Lower bounds from spin-reflection positivity for a C₁₁H₁₁ non-Kekulé triradical with one square in the Pariser–Parr–Pople model

The molecule is C₁₁H₁₁, with the SMILES [CH2]C([CH2])=C1C(=C)C(C=C)=C1[CH2]. Its 11 carbons, numbered in that order, have one π orbital each, and the 11 bonds are 1–2–3, 4–5–6, 7–8–9, 10–11, 2–4, 4–10, 5–7 and 7–10. The Hamiltonian is H = −t Σ hᵢⱼ + U Σ nᵢ↑nᵢ↓ + Σ Vᵢⱼ(nᵢ − 1)(nⱼ − 1), where hᵢⱼ = Σσ (c†ᵢσ cⱼσ + h.c.) hops along a bond. Here t = 2.4 eV and U = 11.26 eV. The geometry is idealized as flat, with bonds of 1.4 Å, regular rings, radial bonds from the rings and 120° angles in the chains; 1–2–4–5 and 10–7–8–9 are trans. The last sum has each pair of atoms once. At r Å apart, Vᵢⱼ is Ohno's form U/√(1 + (Ur/14.4)²) rounded to 0.01 eV, which at the shortest distances gives 7.59 eV at 1.40 Å, 6.11 eV at 1.98 Å and 5.25 eV at 2.425 Å.

E(M) is the lowest energy of this finite lattice model with 11 π electrons and Sᶻ = M, that is, with total spin at least M. We certify these energies and the spin gap.

Bounds are rounded outwards (lower ones down, upper ones up), unless marked ≈. Differences and percentages come from the printed numbers, and errors marked < are rounded up.

Atoms 1, 3, 4, 6, 7, 9 and 11 form one sublattice, against four in the other, and we start from half the difference, M = 3/2. Exchange particles and holes for the down spins, with a sign on one sublattice. A state becomes a 330×330 matrix W, indexed by the occupations a of seven up electrons and b of seven down holes. H acts as L(W) = TW + WT + D∘W, where T is the spinless hopping, ∘ multiplies entries, and D(a, b) = ½Σᵢⱼ Vᵢⱼ(aᵢ − bᵢ)(aⱼ − bⱼ) with Vᵢᵢ = 11.26 eV. Moving one electron from atom 1 to 2 costs D = 11.26 − 7.59 = 3.67 eV. The matrix V has no eigenvalue below 1.58 eV, so the cross term −a·Vb is minus a Gram matrix.

Replacing a Hermitian W by |W| can't raise that term and changes no other, so some lowest state has W₀ ⪰ 0 (Lieb). If W ≻ 0 and L(W) ⪰ eW, then E(3/2) tr(W₀W) = tr(W₀L(W)) ≥ e tr(W₀W). This matrix form of Barta's bound needs only 330×330 factorizations for 108,900 amplitudes. The Hückel levels are ±5.940, ±3.897, ±2.671, ±2.400 and 0 (three times) eV. W = 1 has L(W) = 2T, so the lowest seven give e ≈ 2×(−14.908) = −29.816 eV. The best determinant found gives −20.28587 eV and a converged Lanczos vector −21.32483 eV. Errors below are measured from the latter, as shares of the correlation energy between the two, 1.03896 eV.

The matrix exp(−βT) is a projected spin-density-wave state, and multiplying its entries by exp(−gD), a Jastrow factor, keeps it positive (β and g are in 1/eV). With tr W² = 1 and δ = 10⁻⁷ added to the diagonal, the largest e and the Rayleigh quotient bracket E(3/2) (a dash is below −100):

β | g = 0 | g = 0.02 | g = 0.05 | g = 0.07 | g = 0.1
0.3 | [−34, −18.6] | [−23.9, −18.4] | [−23.0, −17.9] | [−23.3, −17.4] | [−23.7, −16.6]
0.5 | [–, −19.8] | [−67, −20.0] | [−24.7, −20.0] | [−22.4, −19.9] | [−22.9, −19.5]
0.7 | [–, −19.8] | [–, −20.32] | [−37, −20.70] | [−24.9, −20.77] | [−23.2, −20.62]
1.5 | [–, −19.3] | [–, −20.0] | [−59, −20.76] | [−43, −21.03] | [−45, −21.16]
3 | [–, −19.2] | [–, −19.9] | [–, −20.68] | [–, −20.97] | [–, −21.13]
10 | [–, −19.2] | [–, −19.9] | [–, −20.68] | [–, −20.97] | [–, −21.13]

The best lower bound here, at β = 0.5 and g = 0.07, errs by 103%, and the best upper bound, at β = 1.5 and g = 0.1, by 16%. The latter state's own lower bound is worse than that of W = 1. Lanczos vectors grown from W = 1 needn't be positive, so δ is tuned for their lower bounds.

steps | least eigenvalue of W | δ | E(3/2) ≥ | error | E(3/2) ≤ | error
4 | −0.04 | 0.1 | −24.78 | 333% | −17.226 | 395%
8 | −0.02 | 0.1 | −22.93 | 154% | −20.806 | 50%
12 | −0.009 | 0.1 | −24.33 | 289% | −21.309 | 1.5%
16 | −9×10⁻⁴ | 0.03 | −23.98 | 256% | −21.32427 | 0.054%
24 | −2×10⁻⁵ | 3×10⁻⁴ | −21.78 | 44% | −21.32482 | 0.00096%
32 | −10⁻⁶ | 10⁻⁵ | −21.3319 | 0.68% | −21.32483 | <0.0010%

After 86 Lanczos steps, W's eigenvalues begin 0.935, 0.182, 0.161, 0.136 and 0.118, and one of the 330 is below 10⁻⁷. With δ = 10⁻⁹ it proves −21.32484 ≤ E(3/2) ≤ −21.32483 eV, in 1.3 s. Other sectors go the same way.

M | size of W | free electrons | E(M) ≥ | E(M) ≤ | E(M) − E(M − 1)
1/2 | 462 | −29.816 | −21.3249 | −21.3248 | –
3/2 | 330 | −29.816 | −21.3249 | −21.3248 | [−0.0001, 0.0001]
5/2 | 165 | −25.016 | −17.8307 | −17.8306 | [3.4941, 3.4943]
7/2 | 55 | −19.674 | −13.9785 | −13.9784 | [3.8521, 3.8523]
9/2 | 11 | −11.880 | −8.4290 | −8.4289 | [5.5494, 5.5496]
11/2 | 1 | 0.000 | 0.0000 | 0.0000 | [8.4289, 8.4290]

So E(3/2) belongs to a quartet, no state lies more than 0.0001 eV below it, and the lowest state of higher spin is 3.4941 to 3.4943 eV above it, against 4.800 eV for free electrons.